Is there a bond in the 6gδ state of BeHe⁵⁺?

An electron in ℝ³ has H = −½Δ − 4/r_A − 2/r_B in atomic units, with A and B fixed R apart. In ξ = (r_A+r_B)/R and η = (r_B−r_A)/R, the level that becomes 6g in the united atom, 6gδ, has axial angular momentum m = 2, one node in ξ and 2 nodes in η. With its energy E(R), does W = E + 8/R have a well, or dip under its limit at infinite R?

Bounds are rounded outwards (lower ones down, upper ones up), with distances after "good to" rounded up. The percentage and the limit on t come from the printed numbers, and are rounded down.

4dδ, 5fδ and 6gδ never cross, so at large R they end at −1/2 (n = 4 on A), −8/25 (n = 5 on A) and −2/9 (n = 6 on A), 6gδ with parabolic numbers n₁ = 1, n₂ = 2. There W ≈ −2/9 + 6/R − 9/(2R²) + 261/(4R³) (uncertified), which repels at long range through the charges 2 and 3 of the fragments.

With E = −2p²/R², 2r_Ar_B(H−E) is the sum of X = −∂(ξ²−1)∂ + 4/(ξ²−1) + p²(ξ²−1) − 6Rξ on ξ > 1 and Y = −∂(1−η²)∂ + 4/(1−η²) + p²(1−η²) − 2Rη on |η| < 1. X's second eigenvalue α and Y's third β grow with p and cancel at the level, so 6gδ lies above a trial energy exactly when α + β > 0 there. On Laguerre and Legendre series, X and Y are diagonal plus a sum of squares. Dropping the squares beyond a cut gives exact floors under α and β, and zeroing the coefficients beyond it gives ceilings. At R = 16, cuts at N Laguerre and L Legendre terms give:
N | L | W ≥ | W ≤ | above −2/9?
3 | 4 | −0.110 | 0.165 | yes
3 | 6 | 0.036 | 0.152 | yes
3 | 8 | 0.120 | 0.144 | yes
4 | 10 | 0.140 | 0.142 | yes

By the virial theorem the product RE falls as R grows, with slope −⟨−½Δ⟩. So a floor under E at R keeps W ≥ −2/9 inwards as far as (RE + 8)/(−2/9). From R = 120:
E(120) ≥ −0.24, so RW ≥ 120×(−0.24) + 8 = −20.8, good to 94.
E(94) ≥ −0.244, so RW ≥ 94×(−0.244) + 8 = −14.936, good to 68.
E(68) ≥ −0.253, so RW ≥ 68×(−0.253) + 8 = −9.204, good to 42.
E(42) ≥ −0.272, so RW ≥ 42×(−0.272) + 8 = −3.424, good to 16.
E(16) ≥ −0.359, so RW ≥ 16×(−0.359) + 8 = 2.256, which isn't negative.
These 5 steps (60 ms) prove W ≥ −2/9 for all R ≤ 120. They exclude neither a well above −2/9 nor one beyond 120. The 6/R alone would allow steps of 6/(2/9) ≈ 27; the first is 26, and the shortest but the last 26.

At R = 16, E ≤ −0.3589 lies at least 0.136 under −2/9, which is at least 27.2% of the repulsion 8/16. Multiplying both charges by t and dividing R by t multiplies E by t² and the repulsion by t³, so 6gδ would dip under its limit for t < 0.272.